Weighted clusters for the transverse-field Ising ferromagnet on the pendant-spin fluorite net, J = (−1, −1, −1), h = 2

Spins 1/2 with Pauli matrices X, Y, Z sit on the infinite fluorite net with one extra site hanging from every site. Its 3D cell has six sites (A, B1, B2, C, D1, D2), and B1(−1,0,0) is B1 shifted by (−1,0,0) cells. Each cell's eleven bonds form three symmetry classes:
class 1, J₁ = −1: A–B1, A–B1(−1,0,0), A–B1(0,−1,0), A–B1(0,0,1), A–B2, A–B2(1,0,0), A–B2(0,1,0), A–B2(0,0,−1) (making a connected net)
class 2, J₂ = −1: A–C (to the pendant sites, making dimers)
class 3, J₃ = −1: B1–D2, B2–D1 (to the pendant sites, making dimers)
H = Σ J ZᵢZⱼ − h Σ Xᵢ counts each bond once, with h = 2. Bound the ground-state energy per site, e.

Bounds are rounded outwards (lower ones down, upper ones up). Gaps and percentages come from the printed numbers.

Let z₁, z₂, z₃ be the means of ⟨ZZ⟩ over each class and x(A), x(B), x(C), x(D) those of ⟨X⟩ over each letter's sites. Then e = −(4/3)z₁ − (1/6)z₂ − (1/3)z₃ − (1/3)x(A) − (2/3)x(B) − (1/3)x(C) − (2/3)x(D). A site's X term anticommutes with its half of its bonds, of norm 4.5 at an A site, 2.5 at a B site, 0.5 at a C site and 0.5 at a D site. Their squares add, so e ≥ −(1/6)√(2² + 4.5²) − (1/3)√(2² + 2.5²) − (1/6)√(2² + 0.5²) − (1/3)√(2² + 0.5²) ≥ −2.9188.

Any state bounds e from above. These repeat a unit along the given cell vectors, perhaps with commuting or disjoint gates on top, so that interval arithmetic can evaluate them on the infinite lattice.
optimized unit | repeated by | e ≤
six unentangled spins | (1,0,0) (0,1,0) (0,0,1) | −2.6373
six spins with 11 commuting gates exp(−iθSᶻSᶻ), one a bond, in local axes | (1,0,0) (0,1,0) (0,0,1) | −2.6427
one 16-site and one 8-site cluster | (1,0,2) (1,0,0) (1,−2,0) | −2.6423
one 16-site and one 8-site cluster joined by three 4-site gates | (1,0,0) (1,−2,0) (0,1,2) | −2.6425

For Anderson's cluster bound, spread one cell's total couplings, −8 for z₁, −1 for z₂, −2 for z₃, −2 for x(A), −4 for x(B), −2 for x(C) and −4 for x(D), over the matching terms in a cluster, to make an operator W. Averaged over its symmetry copies, ⟨W⟩ = 6e in the ground state, so e ≥ λ/6 for its lowest eigenvalue λ. The weights can be tuned, and other terms added with weights that cancel over equivalent places, since neither changes that average. These are five of 26 clusters tried with tuned weights, each the best trade-off of bound and simplicity in its size range, except III, picked as a weaker contrast:
I, a class-1 bond with three of its twelve neighbours and one further site: A, B1, C, D2, B2, D1
II, B1 with its five neighbours and one further site: B1, A, D2, C, A(1,0,0), A(0,1,0), A(0,0,−1)
III, a class-1 square with four of its 20 neighbours: A, B1, A(1,0,0), B2(1,0,0), D2, D1(1,0,0), C, C(1,0,0)
IV, B1 with its five neighbours and four further sites: B1, D2, A, A(1,0,0), A(0,1,0), A(0,0,−1), C, C(1,0,0), C(0,1,0), C(0,0,−1)
V, a class-1 square with eight of its 20 neighbours and two further sites: A, B1, A(1,0,0), B2(1,0,0), D2, D1(1,0,0), C, C(1,0,0), A(0,1,0), A(0,0,−1), A(1,−1,0), A(1,0,1), B2(0,1,−1), B1(1,−1,1)

The table has certified lower bounds on e, with the number of free weights in brackets. The gap is from a row's best bound to the best trial state's energy, relative to that energy's magnitude, 2.6427.
cluster | sites | bonds by class | equal weights | tuned weights | added pair terms | added three-site terms | gap | seconds
I | 6 | 2+1+2 | −2.6935 | none free | none free | none free | 1.9% | <0.1
II | 7 | 4+1+1 | −2.6481 | −2.6478 (2) | −2.6468 (10) | −2.6468 (36) | 0.16% | 0.4
III | 8 | 4+2+2 | −2.6598 | none free | none free | none free | 0.65% | <0.1
IV | 10 | 4+4+1 | −2.6464 | none free | none free | none free | 0.14% | 0.1
V | 14 | 12+2+2 | −2.6662 | −2.6446 (4) | −2.6440 (29) | not run | 0.049% | 26
On V, tuned weights close 92% of the gap from −2.6662 and added pair terms 2.6%. The 7 sites of II beat the 8 of III by 0.013.

Number the sites of II from 1 to 7. Each row's terms share its weight evenly.
for | terms | equal weight | mean in a ground state of that W | tuned weight
z₁ | 1–2 | −2 | 0.857 | −2.45
z₁ | 1–5, 1–6, 1–7 | −6 | 0.853 | −5.55
z₂ | 2–4 | −1 | 0.431 | −1
z₃ | 1–3 | −2 | 0.388 | −2
x(A) | 2 | −0.5 | 0.283 | −0.67
x(A) | 5, 6, 7 | −1.5 | 0.313 | −1.33
x(B) | 1 | −4 | 0.447 | −4
x(C) | 4 | −2 | 0.901 | −2
x(D) | 3 | −4 | 0.913 | −4
Equal weights let x(A) be 0.283 on site 2 but 0.313 on the equivalent site 5. Tuning gives these two terms the weights −0.67 and −0.44, and both means become 0.304 in a mixture of the tuned W's lowest states. With these rounded weights, interval Cholesky factorization proves W ≥ −15.8866, so e ≥ −2.6478.

The best lower bound is the table's entry for V with added pair terms, whose certificate isn't printed. So −2.6440 ≤ e ≤ −2.6427. Quantum Monte Carlo on 1296 sites at temperature 1/10 gives an uncertified −2.6428 ± 0.0005.

Reusing cluster IV, without added terms, at other values of h gives these bounds, beside some of its uncertified means:
h | e ≥ | x(A) | x(B) | x(C) | x(D)
0.5 | −1.9033 | 0.06 | 0.10 | 0.45 | 0.45
1 | −2.0863 | 0.12 | 0.21 | 0.71 | 0.72
1.5 | −2.3415 | 0.19 | 0.33 | 0.84 | 0.85
2.5 | −2.9922 | 0.43 | 0.56 | 0.94 | 0.95
3 | −3.3760 | 0.58 | 0.67 | 0.97 | 0.97
4 | −4.2377 | 0.83 | 0.83 | 0.99 | 0.99
Used as a trial state at another h, the original ground state has energy e + (−(1/6)x(A) − (1/3)x(B) − (1/6)x(C) − (1/3)x(D))(h − 2), which can't be below that row's bound. Since e ≤ −2.6427, h = 2.5 gives (1/6)x(A) + (1/3)x(B) + (1/6)x(C) + (1/3)x(D) ≤ (−2.9922 + 2.6427)/(−0.5) ≤ 0.699 and h = 1.5 gives (1/6)x(A) + (1/3)x(B) + (1/6)x(C) + (1/3)x(D) ≥ (−2.3415 + 2.6427)/0.5 ≥ 0.602.